Free energy of the Blume–Capel model on a two-dimensional net with coordination 4

The infinite net has sites A, B and C in each cell (x,y). The bonds are A–B, A–B(−1,0), A–B(0,−1), A–C(−1,−1), B–C, C–C(0,1) and their translates, where a bare letter means cell 0. Each site has a spin σ = +1, 0 or −1. The Boltzmann weight has a factor (3/2)^(σᵢσⱼ) for each bond and 3^(σᵢ²) for each site. Z sums these weights on a box of N sites with free boundaries. Bound p = lim (ln Z)/N, which is −βf per site.

Bounds are rounded outwards (lower ones down, upper ones up). Gaps and percentages come from the printed numbers.

Give the states +, 0, − independent probabilities (52/61, 5/61, 4/61) on every site. By Gibbs–Bogoliubov, p is at least any state's entropy plus its mean log weight, here 0.5198 + 1.2384 ln(3/2) + (56/61) ln 3, so p ≥ 2.0304.

Order the sites by y, then x, then letter, and write the weight as a product of one factor W per site, which depends on that site and on a few earlier ones, its shield. Summing over the last site turns its W into a number R(shield), and so on backwards, so each site multiplies Z by between min R and max R. Moving a positive factor from some sites in one W to their translates in another leaves p unchanged, and can make R more even. Each site is numbered 0, and its shield 1, 2, … is the first k of its list, but always includes those before the semicolon, with which it interacts.
A: B(−1,0), B(0,−1), C(−1,−1); C(0,−1), C(−1,0), B(1,−1), C(1,−1)
B: A; C(0,−1), C(−1,0), B(1,−1), C(1,−1), C(−2,0), B(2,−1)
C: B, C(0,−1); C(1,−1), C(−1,0), B(2,−1), B(1,−1), C(2,−1)
Shield states are listed up to reversing all spins.

With nothing moved, only the sites that interact with site 0 matter.
A: W = (3/2)^(σ₀σ₁ + σ₀σ₂ + σ₀σ₃) · 3^(σ₀²), so R(+++) = 81/8 + 1 + 8/9 = 865/72, R(++0) = R(+0+) = R(0++) = 27/4 + 1 + 4/3 = 109/12, R(+0−) = R(+−0) = R(0+−) = R(000) = 2×3 + 1 = 7, and otherwise R = 15/2.
B: W = (3/2)^(σ₀σ₁) · 3^(σ₀²), so R(+) = 9/2 + 1 + 2 = 15/2, R(0) = 2×3 + 1 = 7.
C: W = (3/2)^(σ₀σ₁ + σ₀σ₂) · 3^(σ₀²), so R(++) = 27/4 + 1 + 4/3 = 109/12, R(+0) = R(0+) = 9/2 + 1 + 2 = 15/2, R(+−) = R(00) = 2×3 + 1 = 7.
Hence 7 × 7 × 7 ≤ e^(3p) ≤ 865/72 × 15/2 × 109/12, and 1.945 ≤ p ≤ 2.236.

At k = 1, move factors from 2 of A to 0 of B; 1 of B to 0 of A; 1 of C to 0 of B and 1,3 of A to 1,2 of C.
A: W = (3/2)^(σ₀σ₁ + σ₀σ₂ + σ₀σ₃) · 3^(σ₀²) · (7/8)^(σ₂²) · (12/11)^(σ₀² + σ₁σ₃), so R(+++) = 5103/484 + 21/22 + 112/121 = 6013/484, R(++0) = R(0++) = 189/22, R(++−) = R(+−−) = 63/16 + 77/96 + 7/4 = 623/96, R(+0+) = 1296/121, R(+00) = R(00+) = 89/11, R(+0−) = 83/12, R(+−+) = 1869/242, R(+−0) = R(0+−) = 581/88, R(0+0) = 623/88, R(000) = 83/11.
B: W = (3/2)^(σ₀σ₁) · 3^(σ₀²) · (8/7)^(σ₀²) · (11/12)^(σ₁²) · (10/9)^(σ₀²), so R(+) = 110/21 + 11/12 + 440/189 = 6413/756, R(0) = 2×80/21 + 1 = 181/21.
C: W = (3/2)^(σ₀σ₁ + σ₀σ₂) · 3^(σ₀²) · (9/10)^(σ₁²) · (11/12)^(σ₁σ₂), so R(++) = 891/160 + 33/40 + 11/10 = 1199/160, R(+0) = 81/20 + 9/10 + 9/5 = 27/4, R(+−) = 2×162/55 + 54/55 = 378/55, R(0+) = 9/2 + 1 + 2 = 15/2, R(00) = 2×3 + 1 = 7.
Hence 623/96 × 6413/756 × 27/4 ≤ e^(3p) ≤ 6013/484 × 181/21 × 15/2, and 1.972 ≤ p ≤ 2.230.

At k = 2, move factors from 2 of A to 0 of B; 2 of B to 0 of C; 1 of C to 0 of B; 2 of C to 0 of C; 1,2 of C to 0,2 of B and 1,3 of A to 0,2 of B.
A: W = (3/2)^(σ₀σ₁ + σ₀σ₂ + σ₀σ₃) · 3^(σ₀²) · (12/13)^(σ₁²σ₃² + σ₂²), so R(+++) = 1458/169 + 144/169 + 128/169 = 1730/169, R(++0) = R(+0+) = R(0++) = 109/13, R(++−) = R(+−+) = R(+−−) = 648/169 + 144/169 + 288/169 = 1080/169, R(+00) = R(00+) = 15/2, R(+0−) = R(+−0) = R(0+−) = 84/13, R(0+0) = 90/13, R(000) = 7.
B: W = (3/2)^(σ₀σ₁) · 3^(σ₀²) · (13/12)^(σ₀² + σ₀²σ₂² − σ₂²) · (14/13)^(σ₀²) · (8/7)^(σ₀σ₂), so R(++) = 6.000 + 0.923 + 2.042 = 8.965, R(+0) = 5.250 + 1 + 2.333 = 8.583, R(+−) = 4.593750 + 0.923077 + 2.666667 ≈ 8.183, R(0+) = 4.000 + 0.923 + 3.063 = 7.986, R(00) = 2×3.500 + 1 = 8.000.
C: W = (3/2)^(σ₀σ₁ + σ₀σ₂) · 3^(σ₀²) · (13/12)^(σ₀²) · (13/14)^(−σ₀² + σ₁² + σ₂²) · (7/8)^(σ₁σ₂), so R(++) = 5.941 + 0.754 + 1.174 = 7.869, R(+0) = R(0+) = 4.8750 + 0.9286 + 2.1667 ≈ 7.970, R(+−) = 2×3.449 + 0.985 = 7.883, R(00) = 2×3.500 + 1 = 8.000.
Hence, rounding outwards, 1080/169 × 7.985 × 7.869 ≤ e^(3p) ≤ 1730/169 × 8.965 × 8.000, and 1.998 ≤ p ≤ 2.200.

At k = 4, move factors from 3 of A to 0 of C; 1 of C to 0 of B; 2 of C to 0 of C; 1,2 of A to 0,4 of B; 1,3 of A to 0,2 of B; 2,3 of A to 0,3 of B and 1,2 of C to 0,2 of B.
A: W = (3/2)^(σ₀σ₁ + σ₀σ₂ + σ₀σ₃) · 3^(σ₀²) · (13/14)^(σ₃²) · (7/8)^(σ₁σ₂) · (9/10)^(σ₁σ₃ + σ₂σ₃). The 41 sums run from R(00++) = 4.1786 + 0.9286 + 1.8571 ≈ 6.964 to R(+−0+) = 2×3.4286 + 1.1429 ≈ 8.000.
B: W = (3/2)^(σ₀σ₁) · 3^(σ₀²) · (15/14)^(σ₀²) · (8/7)^(σ₀σ₂ + σ₀σ₄) · (10/9)^(σ₀σ₂ + σ₀σ₃). The 41 sums run from R(0+−−) = 2×3.2143 + 1 ≈ 7.429 to R(++++) = 7.77 + 1 + 1.33 = 10.10.
C: W = (3/2)^(σ₀σ₁ + σ₀σ₂) · 3^(σ₀²) · (14/13)^(σ₀²) · (14/15)^(−σ₀² + σ₁² + σ₂²) · (7/8)^(σ₁σ₂). The 41 sums run from R(++++) = 5.9365 + 0.7622 + 1.1726 ≈ 7.871 to R(+0++) = 4.846 + 0.933 + 2.154 = 7.933.
Hence, rounding outwards, 6.964 × 7.428 × 7.871 ≤ e^(3p) ≤ 8.000 × 10.11 × 7.934, and 2.003 ≤ p ≤ 2.155.

Next, arbitrary moved factors are optimized for each side separately, the lower one by a local search. The upper bound is then the Markov entropy decomposition, which replaces the entropy per site by that of a site given its shield. Gaps are relative to Δ = p − 1.8310, the gain over uniformly random states, which is 0.251 at the midpoint of the best bounds.
k | shield states | p ≥ | p ≤ | gap/Δ | time
1 | 21 | 2.047 | 2.206 | 63% | 0.2 s
2 | 24 | 2.053 | 2.152 | 39% | 0.2 s
3 | 42 | 2.056 | 2.138 | 33% | 0.3 s
4 | 123 | 2.063 | 2.115 | 21% | 0.4 s
5 | 366 | 2.068 | 2.100 | 13% | 0.9 s
6 | 1,095 | 2.069 | 2.093 | 9.6% | 7 s
7 | 3,282 | 2.073 | 2.090 | 6.8% | 11 s

Adding C(−1,0) for A, C(1,−1) for B and B(2,−1) for C at k = 5 divides the gap by 1.6, while adding C(−1,0) for B and C(1,−1) for C at k = 3 removes 17% of it. The Bethe approximation, 2.0688, lies 1.7% of Δ below the best lower bound. At k = 5, the upper bound is 2.236 with nothing moved, 2.206 with one-site factors, 2.102 with pairs and 2.100 with triples, as with all factors.

The local distribution that attains the k = 7 upper bound has, uncertified, ⟨σᵢσⱼ⟩ = 0.437 and ⟨σᵢ²⟩ = 0.901, against 0.619 and 0.918 in the product state. With the weight 3^(σᵢ²) changed to w^(σᵢ²), w = 9/4 gives p ≤ 1.836 and w = 4 gives p ≤ 2.353. As p is convex in ln w, with slope ⟨σᵢ²⟩, chords to p ≥ 2.073 prove 0.82 ≤ ⟨σᵢ²⟩ ≤ 0.98, averaged over sites.